Is there a gap in a four-state chain with the moves 11 ↔ 30 and 31 ↔ 32?

Each site of an infinite chain has the states |0⟩, |1⟩, |2⟩, |3⟩, and H = Σhᵢ, where hᵢ acts on 2 consecutive sites as P₁ + P₂, with orthogonal projectors on
P₁: 2|11⟩ − |30⟩
P₂: |31⟩ − 2|32⟩
Bound Δ, the infimum of the positive spectrum over all finite defects and domain walls between zero-energy states.

All bounds are rounded outwards (lower ones down, upper ones up). The percentage width comes from the printed bounds, as does the percentage after “at least”, which is rounded down.

The moves conserve the count N(1) + N(2) + 2N(3). Up to period 3, the repeating patterns on which no term acts are 0, 2, 3, 01, 02, 12, 001, 002, 012, 021, 022 and 122.

Upper bounds. H maps a finite defect in such patterns only to other shapes and positions of it, and any positive level among these is at least Δ. A search of thousands of defects for low levels gave these examples:
- …333 01 000…, …333 111 000…, …333 13 000…, …333 23 000… and …333 211 000… form a closed class, which stays in place. On it 5H = [[1,−2,0,0,0], [−2,9,−2,0,−2], [0,−2,2,−2,0], [0,0,−2,5,−2], [0,−2,0,−2,8]]. Here there is 1 zero mode, and the next level is at most 0.1885, a root of 125x³ − 500x² + 525x − 82.
- …000 113 000…, …000 303 000…, …000 1111 000…, …000 3011 000… and …000 1301 000… form a closed class, which stays in place. On it 5H = [[5,−2,−2,0,0], [−2,2,0,−2,0], [−2,0,12,−2,−2], [0,−2,−2,5,0], [0,0,−2,0,1]]. Here there is 1 zero mode, and the next level is at most 0.1472, a root of 125x³ − 500x² + 465x − 58.
- …333 01113 000… belongs to a closed class of 34 shapes, which stays in place. Here there is 1 zero mode, and the next level is at most 0.09282.

On 3 sites, h₁+h₂ splits the strings on which it acts into connected classes:
011 030 (and 11 more with this spectrum): [[4,−2], [−2,1]]/5, eigenvalues 0, 1
111 130 301: [[8,−2,−2], [−2,1,0], [−2,0,1]]/5, eigenvalues 0, 1/5, 9/5
311 321 330: [[5,−2,−2], [−2,4,0], [−2,0,1]]/5, eigenvalues 0, 3/5, 7/5

Lower bounds. Let εₘ be the least nonzero level of m consecutive terms with open ends. Terms more than 1 apart commute, so their products are ≥ 0, and ‖h‖ ≤ 1. Squaring the block and adding its translates, as Knabe did, then gives Δ ≥ (mεₘ − 1)/(m − 1), which no length below makes positive. More flexibly, a semidefinite program makes Σᵢⱼhᵢhⱼ/(m − |i − j|) − γΣhᵢ/m + Y⊗1 − 1⊗Y ≥ 0 on the block, where Y acts on the excited states of m − 1 terms, within each class of strings that they connect. Over all translates Y cancels and only distant products are missing, so H² ≥ γH and Δ ≥ γ.
m | largest matrix | εₘ ≥ | in the class of | unknowns in Y | γ | seconds
2 | 3 | 1/5 | 111 | 2 | fails (≈ −0.60) | 0.01
3 | 5 | 0.1471 | 1111 | 18 | fails (≈ −0.037) | 0.03
4 | 8 | 0.1223 | 11111 | 122 | 0.0596 | 0.7
5 | 13 | 0.1056 | 111111 | 738 | 0.0596 | 3

What mattered at m = 5. Each version of that inequality is limited by a worst block state (uncertified), whose products at distance 0, 1, … add up to about the best γ, in units of its energy. With Y = 0 it has 2, 20, 29, 31, 18% of its energy on successive terms, whereas Y forces equal shares.
version | % of its energy in the leading parts of h | products by distance | γ
Y = 0 | P₁: 98, P₂: 2 | 1.000, −1.190, 0.121, 0.001, ≈0 | none
no products beyond distance 1 | P₁: 100 | 1.000, −1.190 | none
full | P₁: 100 | 1.0000, −1.0699, 0.1296, ≈0, ≈0 | 0.0596

So 0.0596 ≤ Δ ≤ 0.09282, a width of 36% of the upper bound. The level ε₅ exceeds Δ by at least 13%.